Closed-form bounds for circumanthracene in the Hubbard model

The molecule is C₄₀H₁₆, with the SMILES c1cc2ccc3cc4cc5ccc6ccc7ccc8cc9cc%10ccc1c1c2c3c2c4c3c5c6c7c8c3c9c2c%101. Its 40 carbons, numbered in that order, have one π orbital each, and the 52 bonds are 1–2–…–40, 1–26, 3–28, 6–29, 8–31, 10–33, 13–34, 16–35, 19–36, 21–38, 23–40, 27–40, 30–39 and 32–37. The Hamiltonian is H = −t Σ hᵢⱼ + U Σ nᵢ↑nᵢ↓, where hᵢⱼ = Σσ (c†ᵢσ cⱼσ + h.c.) hops along a bond. Here t = 1 and U = 3, so energies are in units of t.

We bracket E₀, the lowest energy of this finite lattice model with 40 π electrons, from the bond graph and its spectrum. Working figures are rounded, while bounds come from interval arithmetic.

Bounds are rounded outwards (lower ones down, upper ones up), and working figures to the nearest. Gaps and percentages come from the printed bounds.

The graph is bipartite, with the 20 atoms 1, 3, 5, 7, 9, 11, 13, 15, 17, 19, 21, 23, 25, 27, 29, 31, 33, 35, 37 and 39 on one sublattice and 20 on the other, so by Lieb's theorem the ground state has spin 0. Its adjacency matrix A has no zero eigenvalues, and the eigenvalues are ±x, with x = 2.7761, 2.5611, 2.3478, 2.2363, 2.1065, 1.8458, 1.7545, 1.7504, 1.4933, 1.4197, 1.3834, 1.1881, 1.1247, 1.0875, 1, 0.9317, 0.7345, 0.6520, 0.5813 and 0.2131. Dropping the repulsion gives E₀ ≥ −2Σx ≥ −58.376.

Langer and Mattis's bound splits H − 30 by spin, into two copies of Tσ + 0.75Σsᵢ(nᵢσ − ½), where Tσ is one spin's hopping and sᵢ = 2nᵢ,−σ − 1 = ±1 is conserved. With s the diagonal matrix of those signs, each is at least −½tr√(A² + 0.5625 − 0.75(As + sA)). Changing sign on one sublattice reverses only the last term, so by concavity it can be dropped:
E₀ ≥ 30 − tr√(A² + 0.5625) ≈ 30 − 2(2.8756 + 2.6687 + 2.4647 + 2.3587 + 2.2360 + 1.9924 + 1.9081 + 1.9043 + 1.6711 + 1.6056 + 1.5736 + 1.4050 + 1.3518 + 1.3210 + 1.2500 + 1.1961 + 1.0498 + 0.9938 + 0.9489 + 0.7797) = −37.1098, and the certified bound is E₀ ≥ −37.110.

Counting closed walks avoids the eigenvalues. From tr A² = 104, Jensen's inequality gives E₀ ≥ 30 − 40√(13/5 + 0.5625) ≥ −41.134. The graph has 52 bonds, 88 two-bond paths, 150 three-bond paths, 24 three-armed stars and 13 6-cycles, so tr A⁴ = 2×52 + 4×88 = 456 and tr A⁶ = 2×52 + 12×88 + 6×150 + 12×24 + 12×13 = 2504. The Gauss rule with these moments of y = x² has nodes at the roots of 29y² − 206y + 205, 1.1968 and 5.9067, with weights 28.0828 and 11.9172. It can only overestimate √(y + 0.5625), whose fourth derivative is negative, so E₀ ≥ −37.560, which recovers 89% of the 4.024 that Jensen lost.

For upper bounds, let the two spins fill the negative levels of −A with opposite staggered potentials ±Δ. At Δ = 0.8, with ω = √(x² + Δ²), each eigenvalue ±x contributes −x²/ω to the hopping energy and Δ/ω to the total staggered moment.

x | eigenvalues | ω | x²/ω | Δ/ω
2.7761 | 2 | 2.8891 | 2.6675 | 0.2769
2.5611 | 2 | 2.6831 | 2.4446 | 0.2982
2.3478 | 2 | 2.4804 | 2.2223 | 0.3225
2.2363 | 2 | 2.3751 | 2.1056 | 0.3368
2.1065 | 2 | 2.2533 | 1.9693 | 0.3550
1.8458 | 2 | 2.0117 | 1.6936 | 0.3977
1.7545 | 2 | 1.9283 | 1.5964 | 0.4149
1.7504 | 2 | 1.9246 | 1.5920 | 0.4157
1.4933 | 2 | 1.6941 | 1.3163 | 0.4722
1.4197 | 2 | 1.6296 | 1.2368 | 0.4909
1.3834 | 2 | 1.5981 | 1.1975 | 0.5006
1.1881 | 2 | 1.4323 | 0.9855 | 0.5585
1.1247 | 2 | 1.3802 | 0.9165 | 0.5796
1.0875 | 2 | 1.3501 | 0.8760 | 0.5925
1.0000 | 2 | 1.2806 | 0.7809 | 0.6247
0.9317 | 2 | 1.2280 | 0.7069 | 0.6515
0.7345 | 2 | 1.0860 | 0.4968 | 0.7366
0.6520 | 2 | 1.0320 | 0.4119 | 0.7752
0.5813 | 2 | 0.9889 | 0.3417 | 0.8090
0.2131 | 2 | 0.8279 | 0.0549 | 0.9663

The hopping energy is −51.2260, and the moment per atom is m = 0.52877. Each atom's double occupancy is (1 − mᵢ²)/4, and uneven moments only lower the total, so this spin-density wave's repulsion is at most 30(1 − m²) ≈ 21.6121, and E₀ ≤ −29.613. A self-consistent unrestricted determinant reaches −29.712, with |n↑ − n↓| = 0.63 (7, 9, 20, 22), 0.59 (1, 2, 4, 5, 11, 12, 14, 15, 17, 18, 24, 25), 0.46 (3, 6, 8, 10, 13, 16, 19, 21, 23, 26, 29, 31, 33, 36, 38, 40) and 0.45 (27, 28, 30, 32, 34, 35, 37, 39) on the atoms in brackets.

The free determinant Φ can also be mixed with Σ(nᵢ↑ − ½)(nᵢ↓ − ½)Φ. Φ's bond orders pᵢⱼ = (sign A)ᵢⱼ are 0.717 (1–2), 0.564 (1–26), 0.513 (3–4), 0.531 (3–28), 0.769 (4–5), 0.504 (5–6), 0.622 (6–7), 0.497 (6–29), 0.571 (7–8), 0.489 (8–31), 0.519 (27–28), 0.532 (27–40), 0.542 (29–30), 0.540 (30–31) and 0.497 (30–39) up to symmetry. Before rounding, they have Σp⁴ = 5.9586 over all pairs and Σp³ = 9.7551 over bonds. By Wick's theorem the new state has norm² v = (40 + 2×5.9586)/16 = 3.2448, and lies (58.3756 + 2×9.7551)/(4v) = 6.0008 above Φ. This two-state mixture has about −28.3756 + 3.0004 − √(3.0004² + 9v), and gives E₀ ≤ −31.556.

A product of singlets puts the six-electron ground state on the hexagons {1, 2, 3, 26, 27, 28}, {6, 7, 8, 29, 30, 31}, {10, 11, 12, 13, 33, 34}, {16, 17, 18, 19, 35, 36} and {21, 22, 23, 38, 39, 40} (at most −4.4333 each) and the two-electron one on 4–5, 14–15, 24–25 and 32–37 (1.5 − √6.25 = −1.0000 each), and leaves one electron on each of atoms 9 and 20. The other 18 bonds average to zero, so E₀ ≤ −26.166.

With the two-state mixture, −37.110 ≤ E₀ ≤ −31.556, a gap of 18% of that state's binding energy from separate atoms. The ground state is also a trial state at any other U′, with energy E₀ + (U′ − 3)D, where D = Σ⟨nᵢ↑nᵢ↓⟩. Langer and Mattis's bound is −53.681 at U′ = 0.5 and −22.503 at U′ = 7.5, so (−22.503 + 31.556)/4.5 ≤ D ≤ (−31.556 + 53.681)/2.5. The mean double occupancy D/40 therefore lies between 0.050 and 0.222.